Weighted cluster bounds for the ionic Hubbard model on a chain with triangles, pentagons and four sites per cell at n = 3/4

Spin-½ electrons move on an infinite one-dimensional lattice with sites A, B, C and D in each cell. Each cell's bonds, with the far end's cell offset in brackets, are of four types:
  α: A–B, A–D, A–B(1), A–D(1)
  β: B–C, C–D
  γ: B–D
  δ: C–C(1)
Each site has four bonds.

  H = −Σ_bonds t T_ij + Σ_sites [U d_i + ε n_i],

with T_ij = Σ_σ (c†_iσ c_jσ + h.c.), n_i = n_i↑ + n_i↓ and d_i = n_i↑ n_i↓. Here t = 1 and U = 6; ε = 2 on A; ε = −2 on B, C and D. There are n = 3/4 electrons per site, or 3 per cell, and e is the ground-state energy per site. How well do clusters of 2 to 8 sites, and stars, bound e from below?

Bounds are rounded outwards (lower ones down, upper ones up), and levels are rounded down unless marked “about”. Unless stated otherwise, gaps and percentages come from the printed numbers.

Single bonds. Sharing each site's terms equally among its bonds writes H − μ Σ n_i, with μ = −2, as a sum of two-site operators h.
  α, 4 per cell (1 = A, 2 = B): h = −T_12 + 1.5(d_1 + d_2) + n_1. With N = 0 to 4 electrons the lowest levels are 0, 0.5 − 0.5√5 ≥ −0.6181, −0.5, 3 − 0.5√5 ≥ 1.8819 and 5.
  β, 2 per cell (1 = B, 2 = C): h = −T_12 + 1.5(d_1 + d_2). The levels are 0, −1, 0.75 − 0.25√73 ≥ −1.3861, 0.5 and 3.
  γ, 1 per cell (1 = B, 2 = D): the same h as β.
  δ, 1 per cell (1 = C, 2 = C): the same h as β.
A cell has ⟨Σ n_i⟩ = 3, so e ≥ [4 × (−0.6181) + 2 × (−1.3861) − 1.3861 − 1.3861 − 2 × 3]/4 = −3.5042.

Stars. Give each site its own terms and half of each of its bonds. Its neighbours then enter through a single orbital 2, with hopping ½√(Σt²).
  A: Σt² = 4 × 1², so h = −T_12 + 6 d_1 + 2 n_1, with lowest levels 0, 1 − √2 ≥ −0.4143, −0.7730, 6 − √17 ≥ 1.8768 and 10 for N = 0 to 4.
  B and D: Σt² = 4 × 1², so h = −T_12 + 6 d_1 − 2 n_1, with lowest levels 0, −1 − √2 ≥ −2.4143, −3.0514, −√5 ≥ −2.2361 and 2 for N = 0 to 4.
  C: Σt² = 4 × 1², so h = −T_12 + 6 d_1 − 2 n_1, with lowest levels 0, −1 − √2 ≥ −2.4143, −3.0514, −√5 ≥ −2.2361 and 2 for N = 0 to 4.
So e ≥ [−0.7730 + 2 × (−3.0514) − 3.0514]/4 = −2.4818.

Upper bounds come from trial states. Uncorrelated sites, filled at random so as to minimize just the on-site terms, have energy −1.5. A Hartree–Fock state in a doubled cell (local spins up to 0.41, hardly any net spin) gives e ≤ −2.0345. Matrix-product states of bond dimension 16, 40 and 100 give e ≤ −2.1742, −2.1803 and −2.1819. A gap is the distance from a lower bound to −2.1819, relative to the energy −1.5 + 2.1819 = 0.6819 gained over the uncorrelated sites.

Anderson's clusters. Averaging a ground state over the lattice's symmetries keeps its energy and gives equivalent terms equal means. The equivalent sites are B ~ D. So if a cluster operator h has the same total coefficient, for each type of term, as one cell of H − μ Σ n_i, then 4e − 3μ = ⟨h⟩, which is at least the lowest level λ of h over all sectors of particle number and Sᶻ. Each bound has its own best μ, and a cluster's means refer to a mixture of the lowest states of h with the right density. Several clusters (I, II, …) may share h, and then their λ add. In equal sharing, each of them counts once for every symmetric copy that it has per cell. The table gives the lower bound on e when each total is shared equally, and when the shares are optimized. Sites are named by position, so B1 is site B of cell 1.
row | sites | shape | bonds | largest sector | equal weights | optimized | gap | seconds
(a) | B0 C0 D0; A0 B0 D0; B0 C0 C1 | triangle; triangle; path | 2β 1γ; 2α 1γ; 1β 1δ | 9 | −3.0565 | −2.8963 | 105% | 0.1
(b) | A0 B0 C0 D0; B0 C0 D0 C1 | two triangles; triangle, one dangling site | 2α 2β 1γ; 2β 1γ 1δ | 36 | −2.7340 | −2.6273 | 65% | 0.1
(c) | A0 B0 C0 D0 C1 | two triangles, one dangling site | 2α 2β 1γ 1δ | 100 | −2.6262 | −2.6201 | 64% | <0.1
(d) | A0 B0 C0 D0 B1 C1 | two triangles, two 5-rings | 3α 3β 1γ 1δ | 400 | −2.4880 | −2.4220 | 35% | 0.3
(e) | A0 C0 A1 B1 C1 D1 | three triangles, one dangling site | 4α 2β 1γ 1δ | 400 | −2.3988 | −2.3925 | 31% | 0.2
(f) | A0 B0 C0 D0 B1 C1 D1 | four triangles, four 5-rings | 4α 4β 2γ 1δ | 1225 | −2.3684 | −2.3684 | 27% | 0.3
(g) | A0 C0 A1 B1 C1 D1 C2 | three triangles, two dangling sites | 4α 2β 1γ 2δ | 1225 | −2.3182 | −2.2791 | 14% | 0.6
(h) | A0 B0 C0 D0 A1 B1 C1 D1 | five triangles, four 5-rings | 6α 4β 2γ 1δ | 4900 | −2.4118 | −2.3331 | 22% | 4
With equal weights (h) loses to some smaller cluster. Optimized, (g) with 7 sites beats every equal-weight row. At equal size, optimized (g) beats (f) despite having fewer bonds.

Number the sites as listed, from 1. Row (a) has bonds β 12 23, γ 13 in I, α 12 13, γ 23 in II and β 12, δ 23 in III. Its optimized weights, at μ = 0.9, round to
  h on I = −1.38(T_12 + T_23)/2 − 0.66 T_13 + 4.5(d_1 + d_3)/2 + 1.58 d_2 − 2.29(n_1 + n_3)/2 − 1.21 n_2.
  h on II = −4(T_12 + T_13)/2 − 0.34 T_23 + 6 d_1 + 7.17(d_2 + d_3)/2 + 1.1 n_1 − 3.47(n_2 + n_3)/2.
  h on III = −0.62 T_12 − T_23 + 0.33 d_1 + 3.27 d_2 + 1.15 d_3 − 0.04 n_1 − 1.28 n_2 − 0.41 n_3.
With 0, 1, 2, … electrons the lowest levels are about 0.00, −2.53, −4.572, −4.574, −4.07, −2.69, −0.92 on I; 0.00, −3.73, −6.524, −6.528, −4.76, 0.15, 8.43 on II; 0.00, −2.07, −3.187, −3.188, −2.91, −1.38, 1.29 on III. The proved minima give e ≥ [−4.5741 − 6.5282 − 3.1884 + 0.9 × 3]/4 ≥ −2.8977. A separate certificate, not shown, has less rounded coefficients, and its own minima over all particle numbers give −2.8963.

Row (d) has bonds α 12 14 15, β 23 34 56, γ 24, δ 36. Its optimized weights, at μ = −0.89, round to
  h = −2.5(T_12 + T_14)/2 − 1.5 T_15 − 1.66(T_23 + T_34)/2 − 0.34 T_56 − T_24 − T_36 + 6 d_1 + 11.91(d_2 + d_4)/2 + 0.09 d_5 + 3.6 d_3 + 2.4 d_6 + 2.89 n_1 − 2.66(n_2 + n_4)/2 + 0.44 n_5 − 0.94 n_3 − 0.17 n_6.
The levels are about 0.00, −3.49, −6.10, −6.85, −7.019, −7.019, −6.95, −4.54, −1.66, 2.02, 7.29, 13.45, 23.12. The proved minimum gives e ≥ [−7.0194 − 0.89 × 3]/4 ≥ −2.4224. A separate certificate with less rounded coefficients gives −2.4220.

Row (e) has bonds α 14 16 34 36, β 45 56, γ 46, δ 25. Its optimized weights, at μ = 1.25, round to
  h = −4(T_14 + T_16 + T_34 + T_36)/4 − 2(T_45 + T_56)/2 − T_46 − T_25 + 6(d_1 + d_3)/2 + 12(d_4 + d_6)/2 + 0.42 d_2 + 5.58 d_5 + 0.75(n_1 + n_3)/2 − 6.5(n_4 + n_6)/2 − 0.23 n_2 − 3.02 n_5.
The levels are about 0.00, −5.71, −10.40, −12.46, −13.320, −13.321, −12.81, −12.00, −9.71, −6.79, −3.65, 0.96, 6.00. The proved minimum gives e ≥ [−13.3210 + 1.25 × 3]/4 ≥ −2.3928. A separate certificate with less rounded coefficients gives −2.3925.

Row (g) has bonds α 14 16 34 36, β 45 56, γ 46, δ 25 57. In its certificate, at μ = 1.23, h is the sum over rows of the coefficient times the average of the operators.
operators | equal share | mean at equal shares (uncertified) | optimized coefficient, rounded
d_i on C, total 6:
  d_2, d_7 | 2/3 | 0.07 | 0.57
  d_5 | 1/3 | 0.13 | 5.43
n_i on C, total −3.23:
  n_2, n_7 | 2/3 | 1.02 | −0.32
  n_5 | 1/3 | 0.99 | −2.91
The terms that leave no choice add −4(T_14 + T_16 + T_34 + T_36)/4 − 2(T_45 + T_56)/2 − T_46 − (T_25 + T_57)/2 + 6(d_1 + d_3)/2 + 12(d_4 + d_6)/2 + 0.77(n_1 + n_3)/2 − 6.46(n_4 + n_6)/2.
The levels are about 0.00, −5.65, −10.27, −12.13, −12.70, −12.806, −12.807, −12.73, −12.27, −11.68, −9.53, −6.63, −3.48, 1.13, 6.16. The proved minimum gives e ≥ [−12.8075 + 1.23 × 3]/4 ≥ −2.2794. A separate certificate with less rounded coefficients gives −2.2791. Equal weights let ⟨d_5⟩ exceed ⟨d_2⟩ by 0.06, and the optimum brings both to about 0.10.

Reweighting (g) gains 0.0391, or 29% of its gap at equal weights. By the unrounded bounds of separate runs, reweighting only d_i gives 10% of that gain and only n_i gives 1%.

The gap 0.0972 of (g) splits among the terms of H by the difference of their uncertified means:
term | coefficient per site | mean in the bound | in the best trial state | part of the gap
T_ij on α bonds | −1 | 0.6959 | 0.5659 | 0.130
T_ij on β bonds | −0.5 | 0.3976 | 0.3350 | 0.031
T_ij on γ bonds | −0.25 | 1.0082 | 1.2631 | −0.064
T_ij on δ bonds | −0.25 | 0.9998 | 0.7790 | 0.055
d_i on A | 1.5 | 0.0056 | 0.0066 | 0.002
d_i on B and D | 3 | 0.0769 | 0.0529 | −0.072
d_i on C | 1.5 | 0.1033 | 0.0993 | −0.006
n_i on A | 0.5 | 0.2236 | 0.2446 | 0.011
n_i on B and D | −1 | 0.8842 | 0.8628 | 0.021
n_i on C | −0.5 | 1.0080 | 1.0299 | −0.011

Result: −2.2791 ≤ e ≤ −2.1819, a gap of 14%. The lower bound comes from the separate certificate for row (g). The best mean-field energy found, −2.0345, is too high by 0.1474 to 0.2446.